Bazley's matrices for the lowest S state of two particles of masses 5/4 and 1 around a charge 4

In the continuum, with a fixed nucleus, in units of 1/4 bohr and 16 hartree,
H = 0.4p₁² + p₂²/2 − 1/r₁ − 1/r₂ + 1/(4r₁₂).
Bound E, the bottom of the spectrum with L = 0 and even parity.

Final and intermediate bounds are rounded outwards (lower ones down, upper ones up), with their coefficients rounded in the safe direction. Gaps come from the printed bounds.

1. No repulsion. The lowest S levels Eₖ are −9/8 (1s1s), −3/4 (1s2s), −49/72 (1s3s), −21/32 (1s4s) and −21/32 (2s1s), with the continuum at −5/8, so E ≥ −1.125. The radial functions, before normalizing, are
1s of particle 1: e^(−5r/4); 1s of particle 2: e^(−r); 2s of particle 2: (2 − r)e^(−r/2); 3s of particle 2: (27 − 18r + 2r²)e^(−r/3).

2. The matrix B of r₁₂. With x < y the two radii, r₁₂'s Legendre series contains (x²/(3y) + y)P₀. Call the radial integrals Dₖ. For example, particle 1's 1s cloud, spherically averaged, lies at a mean distance r + 0.64/r − (0.64/r + 0.4)e^(−5r/2) from a point at radius r.
B₁₁ = D₀ ≈ 1.97846
B₁₂ = D₀ ≈ −0.478088
B₂₂ = D₀ ≈ 6.14199
B₁₃ = D₀ ≈ −0.203058
B₂₃ = D₀ ≈ −1.81467
B₃₃ = D₀ ≈ 13.5659

3. Projecting the repulsion. On any span of these states, 1/(4r₁₂) ≥ B⁻¹/4 by Cauchy–Schwarz, while states outside it keep at least the next bare level. With 1s1s alone, B₁₁ ≤ 1.9785 gives E ≥ min(−9/8 + 1/(4·1.9785), −3/4) ≥ −0.9987.
For more states, let M = 4B + diag(1/(Eₖ − e)). By Sylvester's law of inertia, the projected operator has as many levels below e as there are Eₖ < e, less the number of M's negative pivots. Each M below comes from the rounded B, and its pivots have the same signs with the exact B.
With 1s2s added, at e = −0.9966, above one bare level, M ≈ [0.12568, −1.912352; −1.912352, 28.62311] has pivots 0.13, −0.48. So E ≥ −0.9966.
With 1s3s added, at e = −0.9961, above one bare level, M ≈ [0.15589, −1.912352, −0.812232; −1.912352, 28.63135, −7.25868; −0.812232, −7.25868, 57.4327] has pivots 0.16, 5.17, −4.15. So E ≥ −0.9961.
Likewise, at e = −0.7071, above two bare levels, M ≈ [5.52092, −1.912352, −0.812232; −1.912352, 1.25794, −7.25868; −0.812232, −7.25868, 91.9363] has pivots 5.52, 0.60, −3.65, so the second S level is at least −0.7071.

4. A trial state. Couple the orbitals e^(−4r) (s) and e^(−3r) (s), which have ⟨p²⟩ = 16 and 9, and ⟨1/r⟩ = 4 and 3.
The first has the potential 1/r − (1/r + 4)e^(−8r), which over the second's radial density 108r²e^(−6r) gives F⁰ ≈ 3 − 0.55102 − 0.31487 = 2.13411.
Multiplying the exponents by t gives ⟨H⟩ ≤ 10.9t² − 6.466472t, whose minimum at t ≈ 0.2966 proves E ≤ −0.9590.

Result: −0.9961 ≤ E ≤ −0.9590. Relative to the trial energy's rise above step 1, 0.166, the gaps are 23.9% (one state), 22.7% (two states) and 22.3% (three states). A large basis gives −0.9629 (uncertified), 0.0332 above the lower bound and 0.0039 below the upper. Removing the outer particle within this sector takes between 5.34 and 5.94 hartrees.